Weighted clusters for the spin-1/2 ring-exchange model on a six-coordinated hexagonal net, J = (1, 1, 1), K = 0.1

Spins 1/2 sit on an infinite six-coordinated hexagonal net. Its 3D cell has six sites (A1 to A6), and A2(0,0,1) is A2 shifted by (0,0,1) cells. Each cell's 18 bonds form three symmetry classes:
class 1, J₁ = 1: A1–A2(0,0,1), A1–A4, A2–A3, A3–A5, A4–A6, A5–A6(0,0,1) (making chains)
class 2, J₂ = 1: A1–A3(1,0,1), A1–A6(0,−1,0), A2–A4(−1,−1,−1), A2–A5(0,−1,0), A3–A6(−1,−1,1), A4–A5(1,0,−1) (making chains)
class 3, J₃ = 1: A1–A2, A1–A4(0,0,1), A2–A3(0,0,−1), A3–A5(0,0,−1), A4–A6(0,0,1), A5–A6 (making chains)
H = Σ J Sᵢ·Sⱼ + K Σ R counts each bond once, with K = 0.1 and ħ = 1. Each cell has a term R on the rings A1–A2–A3–A2(0,0,1), A1–A2(0,0,1)–A1(0,0,1)–A4(0,0,1), A1–A4–A6(0,0,1)–A4(0,0,1), A2–A3(0,0,−1)–A5(0,0,−1)–A3, A3–A5(0,0,−1)–A6–A5 and A4–A6–A5–A6(0,0,1). It is the cyclic permutation of the four spins plus its inverse. Bound the ground-state energy per site, e.

Bounds are rounded outwards (lower ones down, upper ones up). Unless stated otherwise, gaps and percentages come from the printed numbers.

Let c₁, c₂, c₃ be the means of ⟨S·S⟩ over each class and r that of ⟨R⟩ over the rings. Then e = c₁ + c₂ + c₃ + 0.1 r. One bond has S·S = −3/4, 1/4 at total spin 0, 1, with levels −0.75, 0.25. R lies between −2 and 2. Term by term, e ≥ −3 × 0.75 − 0.2 = −2.4500.

Any state bounds e from above. These repeat a unit along the given cell vectors, perhaps with commuting or disjoint gates on top, so that interval arithmetic can evaluate them on the infinite lattice.
optimized unit | repeated by | e ≤
18 unentangled spins | (2,1,0) (1,2,0) (0,0,1) | −0.625 + 10⁻⁶
one 16-site and one 2-site cluster | (2,1,0) (1,2,0) (0,0,1) | −0.6867
one 16-site and one 2-site cluster joined by four 4-site and one 2-site gate | (2,1,0) (1,2,0) (0,0,1) | −0.7215

For Anderson's cluster bound, spread one cell's total couplings, 6 for c₁, 6 for c₂, 6 for c₃ and 0.6 for r, over the matching terms in a cluster, to make an operator W. Averaged over its symmetry copies, ⟨W⟩ = 6e in the ground state, so e ≥ λ/6 for its lowest eigenvalue λ. The weights can be tuned, and other terms added with weights that cancel over equivalent places, since neither changes that average. These are five of 35 clusters tried with tuned weights, each the best trade-off of bound and simplicity in its size range, except IV, picked as a weaker contrast:
I, a class-3 bond with six of its ten neighbours: A1, A2, A1(0,0,−1), A2(0,0,1), A3, A4, A5(0,−1,0), A6(0,−1,0)
II, A1 with its six neighbours and three further sites: A1, A4, A2(0,0,1), A3, A6(0,0,1), A5, A2, A4(0,0,1), A6(0,−1,0), A3(1,0,1)
III, A1 with its six neighbours and six further sites: A1, A4, A2(0,0,1), A2, A4(0,0,1), A6(0,−1,0), A3(1,0,1), A1(0,0,1), A1(0,0,−1), A5(1,0,0), A5(0,−1,0), A3(1,0,0), A6(0,−1,1)
IV, a class-2 bond with eight of its ten neighbours and three further sites: A1, A3(1,0,1), A4, A5(1,0,1), A2(1,1,1), A4(0,0,1), A5(1,0,0), A2(0,0,1), A2(1,0,1), A6(0,−1,0), A6(0,−1,2), A1(0,0,1), A3(1,0,0)
V, a square with eight of its 16 neighbours and four further sites: A1, A2, A5(0,−1,0), A6(0,−1,0), A1(0,0,−1), A2(0,0,1), A5(0,−1,−1), A6(0,−1,1), A3, A4, A3(0,−1,0), A4(0,−1,0), A1(0,0,1), A2(0,0,−1), A5(0,−1,1), A6(0,−1,−1)

The table has certified lower bounds on e, with the number of free weights in brackets. The gap is from a row's best bound to the best trial state's energy, relative to 0.7465, that state's depth below the infinite-temperature energy 0.025.
cluster | sites | bonds by class | equal weights | tuned weights | added pair terms | added four-site terms | gap | seconds
I | 8 | 4+2+4 | −1.2814 | −1.1498 (3) | none free | none free | 57% | 0.2
II | 10 | 6+2+4 | −1.1232 | −1.0021 (3) | −0.9937 (8) | −0.9903 (40) | 36% | 0.8
III | 13 | 6+7+6 | −1.0319 | −0.9776 (7) | −0.8807 (21) | not run | 21% | 2
IV | 13 | 6+6+4 | −1.1365 | −1.0276 (6) | −0.9368 (20) | not run | 29% | 2
V | 16 | 8+6+10 | −1.1291 | −1.0768 (4) | −1.0685 (9) | not run | 46% | 25
On III, tuned weights close 17% of the gap from −1.0319 and added pair terms 31%. The 13 sites of III beat the 16 of V by 0.1878.

Number the sites of III from 1 to 13. Each row's terms share its weight evenly.
for | terms | equal weight | mean in a ground state of that W | tuned weight
c₁ | 1–2, 1–3 | 2 | −0.278 | 3.62
c₁ | 4–9, 5–8 | 2 | −0.298 | 1.6
c₁ | 10–12, 11–13 | 2 | −0.424 | 0.78
c₂ | 1–6, 1–7 | 12/7 | −0.319 | 3.09
c₂ | 4–11, 5–10 | 12/7 | −0.313 | 0.7
c₂ | 8–13, 9–12 | 12/7 | −0.435 | 1.36
c₂ | 12–13 | 6/7 | 0.051 | 0.85
c₃ | 1–4, 1–5 | 2 | −0.274 | 4.17
c₃ | 2–9, 3–8 | 2 | −0.369 | 1.37
c₃ | 6–11, 7–10 | 2 | −0.436 | 0.46
r | 1–3–8–5, 9–4–1–2 | 0.6 | −0.408 | 0.6
Equal weights let c₂ be −0.435 on 8–13 but 0.051 on the equivalent 12–13. Tuning gives these two terms the weights 0.68 and 0.85, and both means become −0.326 in a mixture of the tuned W's lowest states. For total Sᶻ = 1/2, 3/2, 5/2, 7/2, 9/2, W's lowest levels are −5.8664, −5.8643, −5.4576, −4.9126, −3.8404, and no other sector goes below the least of them. With these rounded weights, interval Cholesky factorization proves W ≥ −5.8664, so e ≥ −0.9778. The table's −0.9776 comes from a separate certificate, with the weights tuned to seven decimals.

That optimum still tells apart operators that the lattice makes equivalent. Added terms equalize the sets (a), (b) and (c) in turn, each the best of up to four tried, using eight of the 14 further free weights.
set | added terms | mean just before its turn | weight
(a) | S·S on 2–6, 3–7 | 0.236 | 1.24
(a) | S·S on 4–12, 5–13 | 0.079 | −0.75
(a) | S·S on 10–13, 11–12 | 0.042 | −0.49
(b) | S·S on 1–12, 1–13 | −0.064 | 0.35
(b) | S·S on 2–10, 3–11 | −0.202 | −0.35
(b) | S·S on 6–9, 7–8 | −0.203 | −0.64
(b) | S·S on 6–12, 7–13 | 0.005 | 0.64
(c) | S·S on 2–7, 3–6 | 0.179 | 0.7
(c) | S·S on 4–13, 5–12 | 0.065 | −0.48
(c) | S·S on 8–10, 9–11 | 0.050 | −0.56
(c) | S·S on 8–11, 9–10 | 0.177 | 0.34
The eleven earlier weights are now 4.95, 0.82, 0.23, 4.65, 0.45, 0.55, 0.35, 4.98, 0.85, 0.17, 0.6. With this rounding, W ≥ −5.4159, so e ≥ −0.9027, a gain of 0.0751. With unrounded weights, the three steps bring 65%, 20% and 15% of the gain. The table's −0.8807 comes from a separate certificate, with all 21 free weights tuned to seven decimals.

The best lower bound is the table's entry for III with added pair terms, whose certificate isn't printed. So −0.8807 ≤ e ≤ −0.7215, which is 0.0965 to 0.2557 below the unentangled state's −0.625. Diagonalizing 18 sites with periods (1,0,0) (0,1,0) (0,0,3) gives an uncertified −0.6779, which the upper bound rules out for the infinite lattice.
uncertified mean | optimum of cluster III | best trial state | difference × coefficient in e
c₁ | −0.2876 | −0.2943 | −0.0067
c₂ | −0.2448 | −0.1484 | 0.0964
c₃ | −0.3080 | −0.2832 | 0.0248
r | −0.4034 | 0.0435 | 0.0447
The last column adds up to 0.1592, which is cluster III's gap.

Retuning cluster III, without added terms, at other values of K gives these bounds, beside its uncertified means:
K | e ≥ | c₁ | c₂ | c₃ | r
−0.5 | −1.3676 | −0.30 | −0.20 | −0.30 | 1.13
−0.3 | −1.1634 | −0.32 | −0.25 | −0.32 | 0.89
−0.1 | −1.0228 | −0.34 | −0.29 | −0.34 | 0.50
0.3 | −1.1077 | −0.26 | −0.29 | −0.26 | −0.97
0.5 | −1.3385 | −0.24 | −0.21 | −0.24 | −1.30
0.9 | −1.9056 | −0.22 | −0.16 | −0.22 | −1.46
Used as a trial state at another K, the original ground state has energy e + (r)(K − 0.1), which can't be below that row's bound. Since e ≤ −0.7215, K = 0.9 gives r ≥ (−1.9056 + 0.7215)/0.8 ≥ −1.481 and K = −0.5 gives r ≤ (−1.3676 + 0.7215)/(−0.6) ≤ 1.077.